Magnetization curves of an Ising model on the centred rectangular lattice, with J₁, J₂, J₃, J₄ and J₅

The infinite centred rectangular lattice consists of the integer points (x, y) with x + y even, with metric R² = x² + 2y². Each site has a spin σ = ±1, and H = Σ J σᵢσⱼ, counting each pair once, with couplings labelled by symmetry class.

class | R² | example | pairs per site
1 | 3 | (0,0) to (1,1) | 2
2 | 4 | (0,0) to (2,0) | 1
3 | 8 | (0,0) to (0,2) | 1
4 | 11 | (0,0) to (3,1) | 2
5 | 12 | (0,0) to (2,2) | 2

Bound the least energy per site E₀ at each magnetization M from 0 to 1, for (J₁, J₂, J₃, J₄, J₅) = (6, 4, −2, 1, 1), (5, 2, 2, −1, 1), (6, 5, 4, −2, 1), (10, 6, 3, 1, 1), (20, 2, 8, 3, 1), (8, 5, 3, 2, 1), (5, 4, 1, 2, 1) and (20, 17, 4, 7, 2).

With spatial averages M = ⟨σ⟩ and C = ⟨σᵢσⱼ⟩, the energy per site is E = 2J₁C₁ + J₂C₂ + J₃C₃ + 2J₄C₄ + 2J₅C₅. An inequality that holds in every state of a small cluster can be averaged over all the cluster's symmetry images. That makes it a linear constraint on these moments in any configuration, periodic or not. Below, a, b, c, … are the values on a cluster's sites, in order, and brackets give the classes of their pairs. Coexisting domains of two structures attain the chord between their points (M, E). Kanamori's method proves a chord to be E₀ by writing E minus the chord as a sum of nonnegative terms.

For (6, 4, −2, 1, 1), E = 12C₁ + 4C₂ − 2C₃ + 2C₄ + 2C₅. A search of periodic cells suggests these structures, with moments (M, C₁, C₂, C₃, C₄, C₅):
I: σ = −1 only where x ≡ 0 mod 2 (2-site cell); (0, −1, 1, 1, −1, 1); E = −10
II: σ = −1 only where x ≡ 0 mod 3 (3-site cell); (1/3, −1/3, −1/3, 1, 1, −1/3); E = −6
III: σ = −1 only where x ≡ 0 mod 4 (4-site cell); (1/2, 0, 0, 1, 0, 0); E = −2
IV: σ = +1 everywhere; (1, 1, 1, 1, 1, 1); E = 18

On the pair a (0,0), b (1,1) [in class 1], L₁ = ⟨(1−a)(1−b)⟩ = 1 − 2M + C₁ ≥ 0.
On the right triangle a (0,0), b (2,0), c (0,2) [ab in class 2; ac in 3; bc in 5], ⟨(a+b−c)²⟩ = 3 + 2C₂ − 2C₃ − 2C₅ ≥ 1, as the sum is odd, so L₂ = 1 + C₂ − C₃ − C₅ ≥ 0.
On (0,0), (1,1), (2,2) [ab, bc in 1; ac in 5], (a+b+c)² ≥ 1 gives L₃ = 1 + 2C₁ + C₅ ≥ 0.
On a (−1,−1), b (0,0), c (2,0), d (1,1) [ab, bd, cd in 1; bc in 2; ac in 4; ad in 5], ⟨(a+b+c+d−1)²⟩ = 5 − 8M + 6C₁ + 2C₂ + 2C₄ + 2C₅ ≥ 1, so L₄ = 2 − 4M + 3C₁ + C₂ + C₄ + C₅ ≥ 0.
Chord I–II is exact, as E − (12M − 10) = 2L₁ + 2L₂ + 2L₃ + 2L₄ ≥ 0.
On (0,0), (2,2) [in class 5], L₅ = ⟨(1−a)(1−b)⟩ = 1 − 2M + C₅ ≥ 0.
Chord II–III is exact, as E − (24M − 14) = 6L₁ + 2L₂ + 2L₄ + 2L₅ ≥ 0.
On (0,0), (3,1) [in class 4], L₆ = ⟨(1−a)(1−b)⟩ = 1 − 2M + C₄ ≥ 0.
On (0,0), (2,0) [in class 2], L₇ = ⟨(1−a)(1−b)⟩ = 1 − 2M + C₂ ≥ 0.
Chord III–IV is exact, as E − (40M − 22) = 12L₁ + 2L₂ + 4L₅ + 2L₆ + 2L₇ ≥ 0.

So in a field, with energy E − hM, M = 0 for 0 < h < 12, M = 1/3 for 12 < h < 24, M = 1/2 for 24 < h < 40 and M = 1 for h > 40. A linear program at fixed M also bounds E₀, starting from the range that the one-site moment leaves each term alone (Fréchet's inequalities). The table gives its bound at the M of I, II and III as larger clusters are admitted, and the worst gap there, relative to the 10 by which I beats a random arrangement with the same M, which has E = 0.

M | 0 | 1/3 | 1/2 | gap
each term alone (Fréchet) | −22 | −26/3 | −2 | 120%
plus L on ≤ 3 sites | −14 | −26/3 | −2 | 40%
plus L on ≤ 4 sites | −10 | −6 | −2 | 0

For (5, 2, 2, −1, 1), E = 10C₁ + 2C₂ + 2C₃ − 2C₄ + 2C₅. The candidates are:
V: σ = −1 only where 3x − y ≡ 0, 2 mod 8 (4-site cell); (0, −1/2, 0, 0, 1/2, 0); E = −6
II: M = 1/3, E = −14/3
VI: σ = −1 only where 2x + y ≡ 0 mod 5 (5-site cell); (3/5, 1/5, 1/5, 1/5, 3/5, 1/5); E = 2
IV: M = 1, E = 14

On (0,0), (3,1), (0,2) [ac in 3; ab, bc in 4], (a−b+c)² ≥ 1 gives L₈ = 1 + C₃ − 2C₄ ≥ 0.
On (0,0), (2,0), (1,1) [ac, bc in 1; ab in 2], (a+b+c)² ≥ 1 gives L₉ = 1 + 2C₁ + C₂ ≥ 0.
On the rhombus a (1,−1), b (0,0), c (2,0), d (1,1) [ab, ac, bd, cd in 1; bc in 2; ad in 3], ⟨(a+b+c+d−1)²⟩ = 5 − 8M + 8C₁ + 2C₂ + 2C₃ ≥ 1, so L₁₀ = 2 − 4M + 4C₁ + C₂ + C₃ ≥ 0.
Chord V–II is exact, as E − (4M − 6) = 2L₃ + L₈ + L₉ + L₁₀ ≥ 0.
On a (0,0), b (2,0), c (1,1), d (0,2), e (2,2) [ac, bc, cd, ce in 1; ab, de in 2; ad, be in 3; ae, bd in 5], ⟨(a+b+c+d+e−2)²⟩ = 9 − 20M + 8C₁ + 4C₂ + 4C₃ + 4C₅ ≥ 1, so L₁₁ = 2 − 5M + 2C₁ + C₂ + C₃ + C₅ ≥ 0.
Chord II–VI is exact, as E − (25M − 13) = 8L₁ + L₅ + L₇ + L₈ + L₁₁ ≥ 0.
On (0,0), (0,2) [in class 3], L₁₂ = ⟨(1−a)(1−b)⟩ = 1 − 2M + C₃ ≥ 0.
Chord VI–IV is exact, as E − (30M − 16) = 10L₁ + 2L₅ + 2L₇ + L₈ + L₁₂ ≥ 0.
So M = 0 for 0 < h < 4, M = 1/3 for 4 < h < 25, M = 3/5 for 25 < h < 30 and M = 1 for h > 30.

For (6, 5, 4, −2, 1), E = 12C₁ + 5C₂ + 4C₃ − 4C₄ + 2C₅. The candidates are:
V: M = 0, E = −8
VII: σ = −1 only where 2x + y ≡ 0, 2 mod 5 (5-site cell); (1/5, −1/5, −3/5, 1/5, 3/5, −1/5); E = −37/5
II: M = 1/3, E = −19/3
VI: M = 3/5, E = 11/5
IV: M = 1, E = 19

On the sites of L₁₁, ⟨(a+b+c+d+e)²⟩ = 5 + 8C₁ + 4C₂ + 4C₃ + 4C₅ ≥ 1, so L₁₃ = 1 + 2C₁ + C₂ + C₃ + C₅ ≥ 0.
On the sites of L₁₁, ⟨(a+b+2c+d+e−1)²⟩ = 9 − 12M + 16C₁ + 4C₂ + 4C₃ + 4C₅ ≥ 1, so L₁₄ = 2 − 3M + 4C₁ + C₂ + C₃ + C₅ ≥ 0.
Chord V–VII is exact, as E − (3M − 8) = 2L₈ + 3L₉ + L₁₃ + L₁₄ ≥ 0.
Chord VII–II is exact, as E − (8M − 9) = 2L₈ + 3L₉ + L₁₁ + L₁₄ ≥ 0.
Chord II–VI is exact, as E − (32M − 17) = 8L₁ + 3L₇ + 2L₈ + 2L₁₁ ≥ 0.
Chord VI–IV is exact, as E − (42M − 23) = 12L₁ + 2L₅ + 5L₇ + 2L₈ + 2L₁₂ ≥ 0.
So M = 0 for 0 < h < 3, M = 1/5 for 3 < h < 8, M = 1/3 for 8 < h < 32, M = 3/5 for 32 < h < 42 and M = 1 for h > 42.

For (10, 6, 3, 1, 1), E = 20C₁ + 6C₂ + 3C₃ + 2C₄ + 2C₅. The candidates are:
I: M = 0, E = −11
II: M = 1/3, E = −13/3
VIII: σ = −1 only at (0,0), with periods (2,2), (2,−2) (4-site cell); (1/2, 0, 0, 0, 0, 1); E = 2
IX: σ = −1 only where 3x − y ≡ 0 mod 12 (6-site cell); (2/3, 1/3, 1/3, 1/3, 1/3, 1/3); E = 11
IV: M = 1, E = 33

Chord I–II is exact, as E − (20M − 11) = 2L₄ + L₉ + 3L₁₀ ≥ 0.
On a (0,0), b (2,0), c (−1,1), d (1,1), e (0,2) [ac, ad, bd, ce, de in 1; ab, cd in 2; ae in 3; bc in 4; be in 5], ⟨(a+b+c+d+e−2)²⟩ = 9 − 20M + 10C₁ + 4C₂ + 2C₃ + 2C₄ + 2C₅ ≥ 1, so L₁₅ = 4 − 10M + 5C₁ + 2C₂ + C₃ + C₄ + C₅ ≥ 0.
Chord II–VIII is exact, as E − (38M − 17) = 6L₁ + L₇ + L₁₀ + 2L₁₅ ≥ 0.
On a (0,0), b (2,0), c (−1,1), d (1,1), e (0,2), f (2,2) [ac, ad, bd, ce, de, df in 1; ab, cd, ef in 2; ae, bf in 3; bc, cf in 4; af, be in 5], ⟨(a+b+c+d+e+f−3)²⟩ = 15 − 36M + 12C₁ + 6C₂ + 4C₃ + 4C₄ + 4C₅ ≥ 1, so L₁₆ = 7 − 18M + 6C₁ + 3C₂ + 2C₃ + 2C₄ + 2C₅ ≥ 0.
Chord VIII–IX is exact, as E − (54M − 25) = 14L₁ + 3L₇ + L₁₂ + L₁₆ ≥ 0.
Chord IX–IV is exact, as E − (66M − 33) = 20L₁ + 2L₅ + 2L₆ + 6L₇ + 3L₁₂ ≥ 0.
So M = 0 for 0 < h < 20, M = 1/3 for 20 < h < 38, M = 1/2 for 38 < h < 54, M = 2/3 for 54 < h < 66 and M = 1 for h > 66. At M = 0 the linear program's bound, with Fréchet's inequalities always kept, drops from −11 to −12 without L₄, −23/2 without L₉ and −14 without L₁₀. No other single L matters there.

For (20, 2, 8, 3, 1), E = 40C₁ + 2C₂ + 8C₃ + 6C₄ + 2C₅. The candidates are:
I: M = 0, E = −34
X: σ = −1 only where y ≡ 0 mod 3 (3-site cell); (1/3, −1/3, 1, −1/3, −1/3, −1/3); E = −50/3
IX: M = 2/3, E = 58/3
IV: M = 1, E = 58

Chord I–X is exact, as E − (52M − 34) = 2L₁ + 2L₄ + 4L₆ + 8L₁₀ + 8(1 − C₂) ≥ 0.
Chord X–IX is exact, as E − (108M − 158/3) = 36L₁ + (2/3)L₅ + (14/3)L₆ + (20/3)L₁₂ + (2/3)L₁₆ ≥ 0.
Chord IX–IV is exact, as E − (116M − 58) = 40L₁ + 2L₅ + 6L₆ + 2L₇ + 8L₁₂ ≥ 0.
So M = 0 for 0 < h < 52, M = 1/3 for 52 < h < 108, M = 2/3 for 108 < h < 116 and M = 1 for h > 116. At M = 0 the linear program's bound drops from −34 to −42 without L₁₀. No other single L matters there.

For (8, 5, 3, 2, 1), E = 16C₁ + 5C₂ + 3C₃ + 4C₄ + 2C₅. The candidates are:
I: M = 0, E = −10
X: M = 1/3, E = −10/3
VIII: M = 1/2, E = 2
IX: M = 2/3, E = 10
IV: M = 1, E = 30

On a (0,0), b (1,1), c (3,1), d (0,2) [ab, bd in 1; bc in 2; ad in 3; ac, cd in 4], ⟨(a+b+c+d−1)²⟩ = 5 − 8M + 4C₁ + 2C₂ + 2C₃ + 4C₄ ≥ 1, so L₁₇ = 2 − 4M + 2C₁ + C₂ + C₃ + 2C₄ ≥ 0.
Chord I–X is exact, as E − (20M − 10) = 2L₄ + 2L₁₀ + L₁₇ ≥ 0.
Chord X–VIII is exact, as E − (32M − 14) = 2L₁ + 2L₆ + L₁₀ + 2L₁₅ ≥ 0.
Chord VIII–IX is exact, as E − (48M − 22) = 10L₁ + 2L₆ + 2L₇ + L₁₂ + L₁₆ ≥ 0.
Chord IX–IV is exact, as E − (60M − 30) = 16L₁ + 2L₅ + 4L₆ + 5L₇ + 3L₁₂ ≥ 0.
So M = 0 for 0 < h < 20, M = 1/3 for 20 < h < 32, M = 1/2 for 32 < h < 48, M = 2/3 for 48 < h < 60 and M = 1 for h > 60. At M = 0 the linear program's bound drops from −10 to −11 without L₁₀ and −34/3 without L₁₇. No other single L matters there.

For (5, 4, 1, 2, 1), E = 10C₁ + 4C₂ + C₃ + 4C₄ + 2C₅. The candidates are:
I: M = 0, E = −7
XI: σ = −1 only where 2x + y ≡ 0, 2, 4 mod 8 (8-site cell); (1/4, −1/2, 1/2, 1/2, −1/2, 1/2); E = −7/2
III: M = 1/2, E = 1
IX: M = 2/3, E = 7
IV: M = 1, E = 21

On the parallelogram a (0,0), b (2,0), c (−1,1), d (1,1) [ac, ad, bd in 1; ab, cd in 2; bc in 4], ⟨(a+b+c+d−1)²⟩ = 5 − 8M + 6C₁ + 4C₂ + 2C₄ ≥ 1, so L₁₈ = 2 − 4M + 3C₁ + 2C₂ + C₄ ≥ 0.
Chord I–XI is exact, as E − (14M − 7) = 2L₄ + (1/4)L₁₀ + (3/4)L₁₇ + (1/2)L₁₈ ≥ 0.
On a (0,0), b (2,0), c (−1,1), d (1,1), e (0,2), f (2,2), add these lines, whose means follow the arrows:
  −3(a + b + e + f) − 5(c + d) → −22M
  2(ac + ad + bd + ce + de + df) → 12C₁
  3cd + ab + ef → 5C₂
  ae + bf → 2C₃
  2(bc + cf) → 4C₄
  af + be → 2C₅
Over 2⁶ states the least sum is −9, so L₁₉ = 9 − 22M + 12C₁ + 5C₂ + 2C₃ + 4C₄ + 2C₅ ≥ 0.
Chord XI–III is exact, as E − (18M − 8) = (1/4)L₁ + L₄ + (3/4)L₆ + (1/4)L₁₈ + (1/2)L₁₉ ≥ 0.
Chord III–IX is exact, as E − (36M − 17) = 7L₁ + L₅ + 3L₆ + (5/2)L₇ + (1/2)L₁₆ ≥ 0.
Chord IX–IV is exact, as E − (42M − 21) = 10L₁ + 2L₅ + 4L₆ + 4L₇ + L₁₂ ≥ 0.
So M = 0 for 0 < h < 14, M = 1/4 for 14 < h < 18, M = 1/2 for 18 < h < 36, M = 2/3 for 36 < h < 42 and M = 1 for h > 42. At M = 0 the linear program's bound drops from −7 to −15/2 without L₄ and −55/7 without L₁₇. No other single L matters there.

For (20, 17, 4, 7, 2), E = 40C₁ + 17C₂ + 4C₃ + 14C₄ + 4C₅. The candidates are:
I: M = 0, E = −29
XI: M = 1/4, E = −29/2
VIII: M = 1/2, E = 4
IX: M = 2/3, E = 79/3
IV: M = 1, E = 79

Chord I–XI is exact, as E − (58M − 29) = 4L₁ + 4L₄ + (5/4)L₁₀ + (11/4)L₁₇ + (9/2)L₁₈ ≥ 0.
Chord XI–VIII is exact, as E − (74M − 33) = (11/2)L₁ + (5/2)L₆ + (7/2)L₁₈ + 2L₁₉ ≥ 0.
Chord VIII–IX is exact, as E − (134M − 63) = 28L₁ + 10L₆ + 11L₇ + 2L₁₆ ≥ 0.
Chord IX–IV is exact, as E − (158M − 79) = 40L₁ + 4L₅ + 14L₆ + 17L₇ + 4L₁₂ ≥ 0.
So M = 0 for 0 < h < 58, M = 1/4 for 58 < h < 74, M = 1/2 for 74 < h < 134, M = 2/3 for 134 < h < 158 and M = 1 for h > 158. At M = 0 the linear program's bound drops from −29 to −209/7 without L₁₇. No other single L matters there.

The searches whose results were kept took 0.08 s, with candidate clusters and inequalities already listed.